Building a superpotential for the Lennard-Jones (12,6) potential in four dimensions, one function at a time

In the continuum in four dimensions, H = −∇² + V(r) (ħ = 1, mass ½), with V(r) = 150(1/r¹² − 2/r⁶). Bound the lowest level E with ℓ = 0 and with ℓ = 2 by factorizing H. Errors are relative to the binding energy.

Bounds are rounded outwards (lower ones down, upper ones up). Errors come from the printed numbers, unless stated otherwise; those marked "under" are worst cases, rounded up.

For ℓ = 0 and any φ(r), let A = d/dr − 3/(2r) + φ. On reduced radial functions H = A†A + L, where L = V + φ′ + 3φ/r − φ², so E ≥ inf L (Barta), as A†A ≥ 0. If the solution of Au = 0 has a finite norm and energy, it gives the upper bound ⟨L⟩. Maximizing inf L is a convex problem. Of 31 candidate terms, each step adds the one that does best and can be rounded and proved in interval arithmetic, with near ties going to the shorter formula. A few of the others, picked by rank, are compared with it, using unrounded and uncertified optima. The tables give each step's bounds, L at a few radii, and the time to round and prove the lower bound. Errors are measured from the middle of the node count's interval.

1. Alone, r e^(−4r²) leaves an error of 70%. Using r/√(25 + r²) instead would make it about the same, and using r/(25 + r²) instead would make it about the same. With φ = −105r e^(−4r²), L = 150/r¹² − 300/r⁶ − 420e^(−4r²) + 840r²e^(−4r²) − 11025r²e^(−8r²) ≥ −146.1, tightest at r ≈ 1.0.
2. Adding 1/√r removes 95% of the error. That gain would be about as large with 1/(2 + r), 99% with r e^(−0.25r²) and 21% with 1/r⁶. With φ = −582r e^(−4r²) + 8.96/√r, L = 150/r¹² − 300/r⁶ + 22.4/r^(3/2) − 80.2816/r − 2328e^(−4r²) + 10429.44√r e^(−4r²) + 4656r²e^(−4r²) − 338724r²e^(−8r²) ≥ −89.1, tightest at r ≈ 0.96 and 1.2.
3. Adding 1/r⁶ removes 62% of the error. That gain would be 72% as large with 1/r⁵, 2.7% with r e^(−0.04r²) and 2.0% with 1/(5 + r). With φ = −131r e^(−4r²) + 10.8/√r − 10.38/r⁶, L = 42.2556/r¹² + 31.14/r⁷ + 224.208/r^(13/2) − 300/r⁶ + 27/r^(3/2) − 116.64/r − 2719.56e^(−4r²)/r⁵ − 524e^(−4r²) + 2829.6√r e^(−4r²) + 1048r²e^(−4r²) − 17161r²e^(−8r²) ≥ −87.2, tightest at r ≈ 1.1.
4. Adding r/√(0.25 + r²) removes 99% of the error. That gain would be 99% as large with 1/(0.2 + r). With φ = −4r e^(−4r²) + 3.201/√r − 12.236/r⁶ + 7.9802r/√(0.25 + r²), φ′ = (32r² − 4)e^(−4r²) − 1.6005/r^(3/2) + 73.416/r⁷ + 15.9604/(1 + 4r²)^(3/2) and L ≥ −86.0425, tightest at r ≈ 1.1.
5. Adding 1/r² removes 96% of the error. That gain would be 99.9% as large with r/(0.25 + r²). With φ = −1.5r e^(−4r²) + 4.004/√r − 12.2454/r⁶ + 7.46679r/√(0.25 + r²) − 0.380232/r², φ′ = (12r² − 1.5)e^(−4r²) − 2.002/r^(3/2) + 73.4724/r⁷ + 14.93358/(1 + 4r²)^(3/2) + 0.760464/r³ and L ≥ −86.03635, tightest at r ≈ 0.92, 1.1 and 1.3.

A validated node count gives −86.0360924 < E < −86.0360923.
step | lower | error | upper | error | L(0.9) | L(0.98) | L(1) | L(1.1) | L(1.2) | time
1 | −146.1 | 70% | u ∉ L² | – | −36.9 | −144.1 | −146.0 | −117.7 | −81.3 | 20 ms
2 | −89.1 | 3.6% | ∞ | – | −73.2 | −88.6 | −87.9 | −88.1 | −88.6 | 60 ms
3 | −87.2 | 1.4% | −85.972 | 0.074% | −86.9 | −86.1 | −86.2 | −87.2 | −86.0 | 70 ms
4 | −86.0425 | 0.0074% | −86.03609140 | 1.1×10⁻⁶% | −86.0336 | −86.0391 | −86.0389 | −86.0425 | −86.0318 | 0.2 s
5 | −86.03635 | 0.00030% | −86.03609233 | under 9×10⁻⁸% | −86.03624 | −86.03619 | −86.03622 | −86.03628 | −86.03620 | 0.3 s

Refitting without one term multiplies the final unrounded error by 11 (r e^(−4r²)), 1300 (1/√r), 13000 (1/r⁶), 150 (r/√(0.25 + r²)) and 26 (1/r²). At step 4 the dual optimum (uncertified), the lowest-energy distribution that these terms can't rule out, puts probabilities 0.1898, 0.7798 and 0.0304 at r ≈ 0.9298, 1.105 and 1.807. Its ⟨r⟩ ≈ 1.09 and ⟨V⟩ ≈ −113 compare with the true 1.09 and −113.

For ℓ = 2, L = V + φ′ + 7φ/r − φ².

1. Alone, r/(25 + r²) leaves an error of 70%. Using r e^(−0.04r²) instead would make it about the same, and using r/√(4 + r²) instead would make it about the same. With φ = 102r/(25 + r²), L = 150/r¹² − 300/r⁶ + 816/(25 + r²) − 10608r²/(25 + r²)² ≥ −134.4, tightest at r ≈ 1.0.
2. Adding r e^(−4r²) removes 34% of the error. That gain would be 80% as large with 1/r⁶. With φ = 114r/(25 + r²) − 236r e^(−4r²), L = 150/r¹² − 300/r⁶ + 912/(25 + r²) − 13224r²/(25 + r²)² − 1888e^(−4r²) + 1888r²e^(−4r²) + 53808r²e^(−4r²)/(25 + r²) − 55696r²e^(−8r²) ≥ −115.6, tightest at r ≈ 0.99 and 5.4.
3. Adding 1/r removes 92% of the error. That gain would be about as large with r/(0.04 + r²). With φ = 57r/(25 + r²) − 576r e^(−4r²) + 8.6/r, L = 150/r¹² − 300/r⁶ − 22.36/r² − 524.4/(25 + r²) − 3363r²/(25 + r²)² + 5299.2e^(−4r²) + 4608r²e^(−4r²) + 65664r²e^(−4r²)/(25 + r²) − 331776r²e^(−8r²) ≥ −82.1, tightest at r ≈ 0.97 and 1.2.

A validated node count gives −79.11 < E < −79.10.
step | lower | error | upper | error | L(0.9) | L(0.98) | L(1) | L(1.1) | L(1.2) | time
1 | −134.4 | 70% | ∞ | – | −14.7 | −131.2 | −134.3 | −109.1 | −74.6 | 30 ms
2 | −115.6 | 46% | ∞ | – | −31.3 | −114.7 | −115.3 | −91.5 | −65.3 | 60 ms
3 | −82.1 | 3.8% | ∞ | – | −63.2 | −81.7 | −81.1 | −81.1 | −81.8 | 70 ms

At step 3 the dual optimum (uncertified), the lowest-energy distribution that these terms can't rule out, puts probabilities 0.41 and 0.59 at r ≈ 0.966 and 1.17. Its ⟨r⟩ ≈ 1.09 and ⟨V⟩ ≈ −114 compare with the true 1.09 and −113.